Two-electron density-matrix bounds for 1,2-dithiete (C₂H₂S₂), (10e, 9o)

The model geometry is planar C2v, with these bond lengths in Å: C1–C2 1.35; C1–S2, C2–S1 1.76; S1–S2 2.12; C1–H1, C2–H2 1.08. Angle: H1–C1–C2 132°. H is the Coulomb Hamiltonian of 10 electrons in the 9 natural orbitals of a ¹A₁ CASSCF/cc-pVDZ solution, with 18 inner orbitals (8 a₁, 1 a₂, 2 b₁, 7 b₂) kept full. This finite model is defined by its integrals in double precision, and its lower bounds say nothing about the continuum.

Orbitals (C2v labels; main atomic weights):
1 (a₂): π*(S1–S2); S 3p 92%, C 2p 8%
2 (a₁): σ(C–H); C 2p 41%, H 1s 40%
3 (b₂): σ(C–H); H 1s 44%, C 2p 36%
4 (a₁): σ(S1–S2); S 3p 95%
5 (b₁): π(C1–C2); C 2p 96%
6 (a₂): π*(C1–C2); C 2p 92%, S 3p 8%
7 (b₂): σ*(S1–S2); S 3p 90%
8 (a₁): σ*(C–H); H 1s 55%, C 2p 20%
9 (b₂): σ*(C–H); H 1s 54%, C 2p 25%

The determinant Φ with occupations |222220000⟩ lies at −871.9093 hartree. E is H's lowest singlet eigenvalue, in millihartree (mEh) from there, and −E will be called the correlation energy. How closely does each positivity condition bound E, and what does it forbid?

Energy bounds are rounded outwards (lower ones down, upper ones up). The gaps and percentages that follow come from the printed numbers, and are rounded down where marked ≥.

⟨H⟩ is linear in the one- and two-electron density matrices (the moments), so its minimum under conditions that every state obeys is a lower bound, here certified in interval arithmetic. The minimizing moments are called the optimum. With annihilators a, occupations n = a†a and their total N, ⟨B†B⟩ ≥ 0 for any linear combination B of monomials aa (D), a†a† (Q) or a†a (G). For aaa (T1) or a†aa (T2), the three-electron terms cancel in ⟨B†B + BB†⟩ ≥ 0. The moments are spin-invariant, and obey the sum rules ⟨X(N − 10)⟩ = ⟨XS_z⟩ = 0 for X = 1 or a†a. So the 10 electrons form 15 singlet and 30 triplet pairs, and the 8 holes 10 and 18. The 492 distinct moments fill blocks of these sizes.
operators | A₁ | A₂ | B₁ | B₂
D, Q, spin 0 | 16 | 9 | 9 | 11
D, Q, spin 1 | 7 | 9 | 9 | 11
G, spin 0 | 23 | 18 | 18 | 22
G, spin 1 | 23 | 18 | 18 | 22
T1, spin 1/2 | 62 | 58 | 58 | 62
T1, spin 3/2 | 19 | 21 | 25 | 19
T2, spin 1/2 | 189 | 176 | 175 | 189
T2, spin 3/2 | 81 | 79 | 83 | 81

H couples Φ by V = 132 mEh to a function with occupations |222202000⟩ that lies Δ = 620 above it, so those two alone reach about Δ/2 − √(V² + Δ²/4) = −27. Full CI (1,374 ¹A₁ functions) gives a state Ψ with the leading weights |222220000⟩ 0.922, |222202000⟩ 0.035, |222020200⟩ 0.019, |211220011⟩ 0.0070, |221211010⟩ 0.0021, |212211001⟩ 0.0021 and occupations 1.997, 1.982, 1.981, 1.958, 1.922, 0.081, 0.043, 0.019, 0.018. Ψ proves E ≤ −83.0224 and is numerically exact, so a lower bound's gap to that is its own slack. Among cheaper upper bounds, CISD (67 functions) gives −78.7, CISDT (277 functions) gives −78.8 and CISDTQ (720 functions) gives −82.945.

In the ladder, Pauli caps each spin orbital at one electron. An eigenvalue is the least value of a condition's mean square over B with coefficients of norm 1, and the last column has those below −10⁻⁵ of the next two conditions, at each optimum.
conditions | E ≥ | gap | gap over −E | seconds | eigenvalues
D | −5747 | 5663.9776 | 6822% | 0.1 | Q −4.0, G −20
D+Pauli | −3668 | 3584.9776 | 4318% | 0.1 | Q −1.0, G −8.0
DQ | −412 | 328.9776 | 396% | 0.2 | G −2.3, T1 −0.44
DG | −94.90 | 11.8776 | 14% | 0.2 | Q −0.035, T1 −0.033
DQG | −89.84 | 6.8176 | 8.2% | 0.3 | T1 −0.0060, T2 −0.013
DQG+T1 | −84.486 | 1.4636 | 1.8% | 0.6 | T2 −0.0026
DQG+T2 | −83.1640 | 0.1416 | 0.17% | 4.1 | T1 −0.00001
DQG+T1+T2 | −83.1635 | 0.1411 | 0.17% | 4.7 | –

D alone lets orbital 2 [σ(C–H)] hold 4.91 electrons, and Pauli closes 37% of the D gap.

The D+Pauli optimum violates Q, for example on orbital 7 [σ*(S1–S2)]. For B = a†₇↑a†₇↓, B†B = (1−n₇↑)(1−n₇↓) = 1 − n₇↑ − n₇↓ + n₇↑n₇↓ has the mean 0.977 in Ψ, but −1.000 in that optimum. In all, Q closes 91% of the D+Pauli gap. Imposing this inequality alone gives E ≥ −3546, or 3.7% of the gain from Q.

The DQ optimum violates G, for example on orbitals 2, 3 [σ(C–H)], 4 [σ(S1–S2)] and 7 [σ*(S1–S2)]. Take B₁ = a†₂↑a₄↑ and B₂ = a†₃↓a₇↓.
rounded mean of | Ψ | DQ
B₁†B₁ = (1−n₂↑)n₄↑ = n₄↑ − n₂↑n₄↑ | 0.009 | −0.112
B₂†B₂ = (1−n₃↓)n₇↓ = n₇↓ − n₃↓n₇↓ | 0.000 | −0.148
B₁†B₂ = a†₄↑a₂↑a†₃↓a₇↓ = −a†₃↓a†₄↑a₇↓a₂↑ | 0.000 | −0.411
The last column's −0.148 for B₂ is already impossible, and the cross term makes it worse. For B = B₁ + B₂, ⟨B†B⟩ = −0.112 − 0.148 − 2×0.411 = −1.082, against 0.009 in Ψ. In all, G closes 98% of the DQ gap. Imposing this 2×2 block alone gives E ≥ −410, or 0.6% of the gain from G. All of G on these 4 orbitals gives E ≥ −384, or 8.7% of that gain.

The DG optimum violates Q, for example on orbitals 1 [π*(S1–S2)] and 7 [σ*(S1–S2)]. Take B₁ = a†₇↑a†₇↓ and B₂ = a†₁↑a†₁↓.
rounded mean of | Ψ | DG
B₁†B₁ = (1−n₇↑)(1−n₇↓) = 1 − n₇↑ − n₇↓ + n₇↑n₇↓ | 0.977 | 0.967
B₂†B₂ = (1−n₁↑)(1−n₁↓) = 1 − n₁↑ − n₁↓ + n₁↑n₁↓ | 0.001 | 0.000
B₁†B₂ = a₇↓a₇↑a†₁↑a†₁↓ = a†₁↑a†₁↓a₇↓a₇↑ | −0.028 | −0.096
In the last column B₂ has a mean square of about zero, which by Cauchy–Schwarz leaves no room for such a cross term. For B = B₁ + 7B₂, ⟨B†B⟩ = 0.967 + 49×0.000 − 14×0.096 = −0.377, against 0.634 in Ψ. In all, Q closes 43% of the DG gap. Imposing this 2×2 block alone gives E ≥ −94.53, or 7.3% of the gain from Q. All of Q on these 2 orbitals gives E ≥ −94.51, or 7.7% of that gain.

The DQG optimum violates T1, for example on orbitals 1 [π*(S1–S2)], 5 [π(C1–C2)] and 6 [π*(C1–C2)]. Take B₁ = a₆↑a₁↓a₁↑ and B₂ = a₆↑a₅↓a₅↑ (braces are anticommutators).
rounded mean of | Ψ | DQG
{B₁†, B₁} = n₁↑n₁↓n₆↑ + (1−n₁↑)(1−n₁↓)(1−n₆↑) = 1 − n₁↑ − n₁↓ − n₆↑ + n₁↑n₁↓ + n₁↑n₆↑ + n₁↓n₆↑ | 0.0403 | 0.0393
{B₂†, B₂} = n₅↑n₅↓n₆↑ + (1−n₅↑)(1−n₅↓)(1−n₆↑) | 0.0013 | 0.0001
{B₁†, B₂} = [n₆↑ + (1−n₆↑)]a†₁↑a†₁↓a₅↓a₅↑ = a†₁↑a†₁↓a₅↓a₅↑ | 0.0044 | 0.0084
In the last column the cross term's size exceeds the Cauchy–Schwarz limit √(0.0393×0.0001) = 0.0020. For B = B₁ − 3B₂, ⟨B†B + BB†⟩ = 0.0393 + 9×0.0001 − 6×0.0084 = −0.0102, against 0.0256 in Ψ. In all, T1 closes 79% of the DQG gap. Imposing this 2×2 block alone gives E ≥ −89.77, or 1.3% of the gain from T1. All of T1 on these 3 orbitals gives E ≥ −89.71, or 2.4% of that gain.

The DQG optimum violates T2, for example on orbitals 4 [σ(S1–S2)], 7 [σ*(S1–S2)] and 8 [σ*(C–H)]. Take B₁ = a†₄↓a₈↑a₇↑ and B₂ = a†₇↓a₈↑a₄↑.
rounded mean of | Ψ | DQG
{B₁†, B₁} = (1−n₄↓)n₇↑n₈↑ + n₄↓(1−n₇↑)(1−n₈↑) = n₄↓ − n₄↓n₇↑ − n₄↓n₈↑ + n₇↑n₈↑ | 0.9685 | 0.9762
{B₂†, B₂} = n₄↑(1−n₇↓)n₈↑ + (1−n₄↑)n₇↓(1−n₈↑) | 0.0286 | 0.0174
{B₁†, B₂} = −[n₈↑ + (1−n₈↑)]a†₇↑a†₇↓a₄↓a₄↑ = −a†₇↑a†₇↓a₄↓a₄↑ | 0.1390 | 0.1383
In the last column the cross term's size exceeds the Cauchy–Schwarz limit √(0.9762×0.0174) = 0.1303. For B = B₁ − 6B₂, ⟨B†B + BB†⟩ = 0.9762 + 36×0.0174 − 12×0.1383 = −0.0570, against 0.3301 in Ψ. In all, T2 closes 98% of the DQG gap. Imposing this 2×2 block alone gains next to nothing. All of T2 on these 3 orbitals gains next to nothing.

The DQG+T1 optimum violates T2, for example on orbitals 4 [σ(S1–S2)], 5 [π(C1–C2)], 6 [π*(C1–C2)] and 7 [σ*(S1–S2)]. Take B₁ = a†₄↓a₇↑a₅↓ and B₂ = a†₇↓a₇↑a₆↓.
rounded mean of | Ψ | DQG+T1
{B₁†, B₁} = (1−n₄↓)n₅↓n₇↑ + n₄↓(1−n₅↓)(1−n₇↑) = n₄↓ − n₄↓n₅↓ − n₄↓n₇↑ + n₅↓n₇↑ | 0.05640 | 0.05494
{B₂†, B₂} = n₆↓n₇↑(1−n₇↓) + (1−n₆↓)(1−n₇↑)n₇↓ | 0.00099 | 0.00128
{B₁†, B₂} = [n₇↑ + (1−n₇↑)]a†₅↓a†₇↓a₆↓a₄↓ = a†₅↓a†₇↓a₆↓a₄↓ | −0.00703 | −0.00913
In the last column the cross term's size exceeds the Cauchy–Schwarz limit √(0.05494×0.00128) = 0.00839. For B = B₁ + 5B₂, ⟨B†B + BB†⟩ = 0.05494 + 25×0.00128 − 10×0.00913 = −0.00436, against 0.01085 in Ψ. In all, T2 closes 90% of the DQG+T1 gap. Imposing this 2×2 block alone gives E ≥ −84.476, or 0.8% of the gain from T2. All of T2 on these 4 orbitals gives E ≥ −84.419, or 5.1% of that gain.

The optima's moments, here and above, are uncertified. In this selection, n with no arrow counts both spins, and S is an orbital's spin.
rounded mean of | Ψ | DQG+T1+T2 | DQG+T1 | DQG | DQ
n₁ | 1.997 | 1.997 | 1.996 | 1.989 | 1.711
n₂ | 1.982 | 1.982 | 1.982 | 1.980 | 1.214
n₃ | 1.981 | 1.981 | 1.980 | 1.979 | 1.209
n₄ | 1.958 | 1.958 | 1.957 | 1.957 | 1.369
n₅ | 1.922 | 1.921 | 1.920 | 1.916 | 1.304
n₆ | 0.081 | 0.081 | 0.082 | 0.088 | 0.750
n₇ | 0.043 | 0.044 | 0.046 | 0.050 | 0.862
n₈ | 0.019 | 0.019 | 0.019 | 0.021 | 0.791
n₉ | 0.018 | 0.018 | 0.018 | 0.020 | 0.791
a†₆↑a†₆↓a₅↓a₅↑ | −0.186 | −0.186 | −0.187 | −0.191 | −0.123
a†₇↑a†₇↓a₄↓a₄↑ | −0.139 | −0.139 | −0.140 | −0.138 | −0.041
a†₉↑a†₉↓a₃↓a₃↑ | −0.045 | −0.045 | −0.047 | −0.051 | −0.193
S₈·S₉ | −0.006 | −0.006 | −0.004 | −0.006 | 0.106
S₂·S₃ | −0.006 | −0.006 | −0.004 | −0.005 | 0.091

So −83.1635 ≤ E ≤ −83.0224. CISD provably holds at least 78.7/89.84 ≥ 87.6% of the correlation energy by DQG, and 78.7/83.1635 ≥ 94.6% by DQG+T1+T2.